One electron on the bare nuclei of C₃H₉P (SMILES CC(C)P)

The 13 nuclei of C₃H₉P are fixed by this idealized Z-matrix, in bohr and degrees:
C1
C2 C1 2.9
C3 C2 2.9 C1 111
P4 C2 3.5 C1 110.5 C3 −123
H5 C1 2.05 C2 111.5 C3 −178
H6 C1 2.05 C2 112 C3 61
H7 C1 2.05 C2 110.5 C3 −59
H8 C2 2.05 C1 108.5 H5 −59
H9 C3 2.05 C2 112 C1 −61
H10 C3 2.05 C2 111.5 C1 178
H11 C3 2.05 C2 110.5 C1 59
H12 P4 2.65 C2 97 C1 −167
H13 P4 2.65 C2 97 C1 −70
One nonrelativistic electron in ℝ³ has H = −½Δ − Σ Zᵢ/rᵢ in atomic units. We enclose the deepest levels of this ion, C₃H₉P⁴¹⁺.

Bounds are rounded outwards (lower ones down, upper ones up). Percentages come from the printed numbers.

Near a nucleus Z, the other 12 attract by Φ + U₁ + U₂ + …, where the multipole Uₗ has the angular mean square (Mₗrˡ)²/(2l+1), so M₁ is the field. Its 1s level should be near e = −Z²/2 − Φ. Distances are shown rounded, but all sums use them unrounded.
P4: Φ = 2×6/5.27 + 6/3.5 + 2×1/5.63 + 2×1/5.70 + 1/7.10 + 1/4.57 + 1/7.11 + 2×1/2.65 ≈ 5.953, so e ≈ −118.453. The fields, 0.49 from C2, 0.22 from C1, 0.22 from C3, 0.14 from H12 and 8 more, combine to M₁ = 0.993; M₂ = 0.163 and M₃ = 0.061.

Cutting space into disjoint balls and their exterior, with Neumann conditions, lowers every level. For a nucleus alone in a ball of radius d, the slopes of hydrogen's regular s and p solutions at Zd give floors, in units of Z²: P (d = 1) has its first two levels above −0.501×225 and −0.126×225; C (d = 0.7) has no level under −0.522×36; H (d = 0.6) has no level under −2.557. In P4's ball the others attract by at most Σ Z/(distance − 1) ≈ 2×6/4.27 + 6/2.5 + 2×1/4.63 + 2×1/4.70 + 1/6.10 + 1/3.57 + 1/6.11 + 2×1/1.65, which rounds up to 7.9. The exterior's potential is harmonic, so it is lowest on some ball's surface. For each ball, here are that attraction, the floors under its first two levels, and the floor under the potential on its surface.
ball | others | first | second | surface
C1, C3 | 11.0 | −29.8 | – | −19.6
C2 | 13.9 | −32.7 | – | −22.5
P4 | 7.9 | −120.7 | −36.3 | −22.9
H8 (the worst H) | 13.3 | −15.9 | – | −15.0
So at most one level lies under ρ = −36.3, set by P4's second level, and the ground energy is at least −120.7, against −882 for the united atom. The balls tried give no ρ a full hartree above the 1s levels of C, so those aren't enclosed.

With that count, Temple's lower bound lies about σ²/(−36.3 − e) under the energy of a trial function with variance σ². A plain 1s has σ² ≈ M₁²/Z² + 9M₂²/2Z⁴ + 45M₃²/Z⁶. The factor 1 + Σ Uₗ(1/(lZ²) + r/((l+1)Z)), over l ≤ L, cancels those multipoles and gains about 9M₁²/4Z⁴ + 15M₂²/2Z⁶ + 525M₃²/8Z⁸.
P4: σ² ≈ 0.993²/225 + 0.163²/11250 + 0.061²/253125 ≈ 0.0044, and with every remainder bounded it is at most 0.0044, costing 0.0044/82.2 = 5.4×10⁻⁵. Polarizing gains 4.4×10⁻⁵ + 1.7×10⁻⁸ + 9.5×10⁻¹¹, and leaves σ² ≤ 2.7×10⁻⁶, 3.0×10⁻⁸, 1.4×10⁻⁸ for L = 1, 2, 3.

Temple's and Ritz's bounds take 0.1 s of interval arithmetic. The table has the level's enclosure without polarization, its widths before rounding as L grows, and the best enclosure.
level | near | L=0 | widths at L=1, 2, 3 | best | width/Φ
1 | P4 | [−118.452565, −118.452511] | 3×10⁻⁸, 4×10⁻¹⁰, 2×10⁻¹⁰ | [−118.452554855, −118.452554854] | 2×10⁻⁸%

To more digits P4's e is in [−118.4525111, −118.4525110], so level 1 lies between 4.37×10⁻⁵ and 4.39×10⁻⁵ below it. The balls' −120.7 was 1.9% too low.